The anatomy of a DQG certificate for HCPH⁺ with its H1–C–P–H2 dihedral at 120°, (4e, 4o)

The model geometry is planar Cs, with these bond lengths in Å: C–P 1.55; C–H1 1.07; P–H2 1.38. Angles: H1–C–P 159°, H2–P–C 150°. Dihedral: H1–C–P–H2 180°. From there the two halves turn rigidly about C–P, until the dihedral H1–C–P–H2 is 120°. H is the Coulomb Hamiltonian of 4 electrons in the 4 natural orbitals of a singlet CASSCF/def2-SVP solution, with 9 inner orbitals kept full. This finite model is defined by its integrals in double precision, and its lower bounds say nothing about the continuum.

Orbitals (main atomic weights):
1: π(C–P); P 3p 51%, C 2p 45%
2: π(C–P); P 3p 51%, C 2p 38%
3: π*(C–P); C 2p 58%, P 3p 29%
4: π*(C–P); C 2p 49%, P 3p 47%

The determinant Φ with occupations |2200⟩ lies at −379.1825 hartree. E is H's lowest singlet eigenvalue, in millihartree (mEh) from there, and −E will be called the correlation energy. Which spin and symmetry blocks of the D, Q and G conditions carry the lower bound, and which squares hold its slack?

Energy bounds are rounded outwards (lower ones down, upper ones up). The gaps and percentages that follow come from the printed numbers, except the channels' shares in Φ and Ψ, which are rounded to add up to 100%.

⟨H⟩ is linear in the one- and two-electron density matrices (the moments), so its minimum under conditions that every state obeys is a lower bound, here certified in interval arithmetic. The minimizing moments are called the optimum. With annihilators a, occupations n = a†a and their total N, ⟨B†B⟩ ≥ 0 for any linear combination B of monomials aa (D), a†a† (Q) or a†a (G). For aaa (T1) or a†aa (T2), the three-electron terms cancel in ⟨B†B + BB†⟩ ≥ 0. T2′ is ⟨B†B + CC†⟩ ≥ 0, where C is of type a†aa and B adds single annihilators to it. The moments are spin-invariant, and obey the sum rules ⟨X(N − 4)⟩ = ⟨XS_z⟩ = 0 for X = 1 or a†a. So the 4 electrons form 3 singlet and 3 triplet pairs, as do the 4 holes. The singlet operators are P(p,q) = (a_p↑a_q↓ + a_q↑a_p↓)/√2, P(p,p) = a_p↑a_p↓ and C(p,q) = (a†_p↑a_q↑ + a†_p↓a_q↓)/√2, and the triplets are represented by R(p,q) = a_p↑a_q↑ and M(p,q) = a†_p↑a_q↓. Each condition thus splits into a singlet and a triplet channel, which are matrices with a row for each operator.

Full CI (20 singlet functions) gives a state Ψ with the leading weights |2200⟩ 0.887, |2020⟩ 0.042, |1111⟩ 0.032, |0202⟩ 0.031, |0022⟩ 0.0050, |2002⟩ 0.0011 and occupations 1.892, 1.871, 0.129, 0.108. Ψ proves E ≤ −86.367 and is numerically exact, so a lower bound's gap to that is its own slack. DQG gives E ≥ −90.69 in 0.03 s, a gap of 4.323 mEh, or 5.0% of the correlation energy.

The multipliers found write H − L = Σ w B†B, with L the bound and w ≥ 0 in mEh, up to the sum rules and the spin average. So in Φ the squares add up to −L = 90.69 mEh. These are the largest, with the leading terms of each normalized B (all such details are uncertified).
block | terms of B that annihilate Φ | its other terms | w | ⟨B†B⟩ in Φ | product
G singlet | 0.67 C(1,4) + 0.64 C(2,3) + … | 0.26 C(3,2) + 0.24 C(4,1) − 0.06 C(2,2) + 0.05 C(1,1) + … | 591 | 0.12 | 70.9
G triplet | 0.72 M(1,4) + 0.61 M(2,3) + 0.11 M(2,2) + … | −0.19 M(3,2) − 0.19 M(4,1) + … | 128 | 0.073 | 9.34
D singlet | 0.75 P(4,4) + 0.59 P(3,3) + … | 0.17 P(1,1) + 0.17 P(2,2) + … | 75.1 | 0.059 | 4.43
Q singlet | 0.77 P†(2,2) + 0.57 P†(1,1) + … | 0.20 P†(3,3) + 0.15 P†(4,4) + … | 70.7 | 0.061 | 4.31
That is about all of the sum.

In Ψ they add up to the gap, and the bound would be exact if every B annihilated Ψ. These are the largest there.
block | terms of B that annihilate Φ | its other terms | w | ⟨B†B⟩ in Ψ | product
G singlet | 0.67 C(1,4) + 0.64 C(2,3) + … | 0.26 C(3,2) + 0.24 C(4,1) − 0.06 C(2,2) + 0.05 C(1,1) + … | 591 | 0.0030 | 1.77
G singlet | 0.82 C(2,4) + 0.50 C(1,3) − 0.15 C(3,4) + … | 0.04 C(4,2) + 0.04 C(2,2) − 0.03 C(1,1) + 0.03 C(3,1) + 0.01 C(3,2) | 159 | 0.0047 | 0.747
G singlet | 0.67 C(2,3) − 0.66 C(1,4) − 0.17 C(1,3) + … | 0.07 C(1,1) − 0.07 C(2,2) + 0.04 C(3,2) − 0.02 C(4,1) + … | 144 | 0.0048 | 0.691
G triplet | 0.72 M(2,4) − 0.62 M(1,3) + 0.16 M(2,1) + … | −0.08 M(3,1) + 0.06 M(4,2) + … | 51.4 | 0.0052 | 0.267
That is 80% of the sum.

Each channel's share of those two sums, over all its squares before rounding, and the bound without it:
channel | rows | in Φ | in Ψ | E ≥ without it | factor on the gap
D singlet | 10 | 5% | 1% | −92.19 | ×1.35
D triplet | 6 | < 1% | 3% | −90.69 | ×1.00
Q singlet | 10 | 5% | 1% | −91.98 | ×1.30
Q triplet | 6 | < 1% | 3% | −90.69 | ×1.00
G singlet | 16 | 79% | 85% | −304 | ×50.3
G triplet | 16 | 11% | 7% | −93.52 | ×1.65

Without the G singlet, the optimum violates G, for example on orbitals 1, 2 [π(C–P)] and 3, 4 [π*(C–P)]. Take B₁ = a†₄↓a₁↓, B₂ = a†₃↑a₂↑ and B₃ = a†₁↑a₄↑.
rounded mean of | Ψ | optimum
B₁†B₁ = n₁↓(1−n₄↓) = n₁↓ − n₁↓n₄↓ | 0.941 | 0.812
B₂†B₂ = n₂↑(1−n₃↑) = n₂↑ − n₂↑n₃↑ | 0.931 | 0.811
B₃†B₃ = (1−n₁↑)n₄↑ = n₄↑ − n₁↑n₄↑ | 0.049 | 0.188
B₁†B₂ = a†₁↓a₄↓a†₃↑a₂↑ = −a†₁↓a†₃↑a₄↓a₂↑ | 0.016 | 0.001
B₁†B₃ = a†₁↓a₄↓a†₁↑a₄↑ = a†₁↑a†₁↓a₄↓a₄↑ | −0.181 | −0.390
B₂†B₃ = a†₂↑a₃↑a†₁↑a₄↑ = −a†₁↑a†₂↑a₄↑a₃↑ | −0.043 | −0.390
For B = B₁ + B₂ + 2B₃, the last column gives ⟨B†B⟩ = 0.812 + 0.811 + 4×0.188 + 2×0.001 − 4×0.390 − 4×0.390 = −0.743, against 1.204 in Ψ.

Without the G triplet, the optimum violates G, for example on orbitals 2 [π(C–P)] and 4 [π*(C–P)]. Take B₁ = a†₄↑a₄↓ and B₂ = a†₂↑a₂↓.
rounded mean of | Ψ | optimum
B₁†B₁ = (1−n₄↑)n₄↓ = n₄↓ − n₄↑n₄↓ | 0.016 | 0.009
B₂†B₂ = (1−n₂↑)n₂↓ = n₂↓ − n₂↑n₂↓ | 0.016 | 0.009
B₁†B₂ = a†₄↓a₄↑a†₂↑a₂↓ = a†₂↑a†₄↓a₄↑a₂↓ | 0.005 | 0.014
In the last column the cross term's size exceeds the Cauchy–Schwarz limit √(0.009×0.009) = 0.009. For B = B₁ − B₂, ⟨B†B⟩ = 0.009 + 0.009 − 2×0.014 = −0.010, against 0.022 in Ψ.

Without the D singlet, the optimum violates D, for example on orbitals 1 [π(C–P)] and 4 [π*(C–P)]. Take B₁ = a₁↓a₁↑ and B₂ = a₄↓a₄↑.
rounded mean of | Ψ | optimum
B₁†B₁ = n₁↑n₁↓ | 0.929 | 0.926
B₂†B₂ = n₄↑n₄↓ | 0.038 | 0.035
B₁†B₂ = a†₁↑a†₁↓a₄↓a₄↑ | −0.181 | −0.201
In the last column the cross term's size exceeds the Cauchy–Schwarz limit √(0.926×0.035) = 0.180. For B = B₁ + 4B₂, ⟨B†B⟩ = 0.926 + 16×0.035 − 8×0.201 = −0.122, against 0.089 in Ψ.

Without the Q singlet, the optimum violates Q, for example on orbitals 1 [π(C–P)] and 4 [π*(C–P)]. Take B₁ = a†₄↑a†₄↓ and B₂ = a†₁↑a†₁↓.
rounded mean of | Ψ | optimum
B₁†B₁ = (1−n₄↑)(1−n₄↓) = 1 − n₄↑ − n₄↓ + n₄↑n₄↓ | 0.929 | 0.926
B₂†B₂ = (1−n₁↑)(1−n₁↓) = 1 − n₁↑ − n₁↓ + n₁↑n₁↓ | 0.038 | 0.035
B₁†B₂ = a₄↓a₄↑a†₁↑a†₁↓ = a†₁↑a†₁↓a₄↓a₄↑ | −0.181 | −0.202
In the last column the cross term's size exceeds the Cauchy–Schwarz limit √(0.926×0.035) = 0.180. For B = B₁ + 4B₂, ⟨B†B⟩ = 0.926 + 16×0.035 − 8×0.202 = −0.130, against 0.089 in Ψ.

Adding three-index channels to DQG, one at a time:
added | rows | E ≥ | gap closed | seconds
T1 doublet | 20 | −88.59 | 49% | 0.02
T1 quartet | 4 | −90.69 | 0% | 0.02
T2′ doublet | 68 | −87.499 | 74% | 0.05
T2′ quartet | 24 | −88.59 | 49% | 0.02
all four | 116 | −87.496 | 74% | 0.06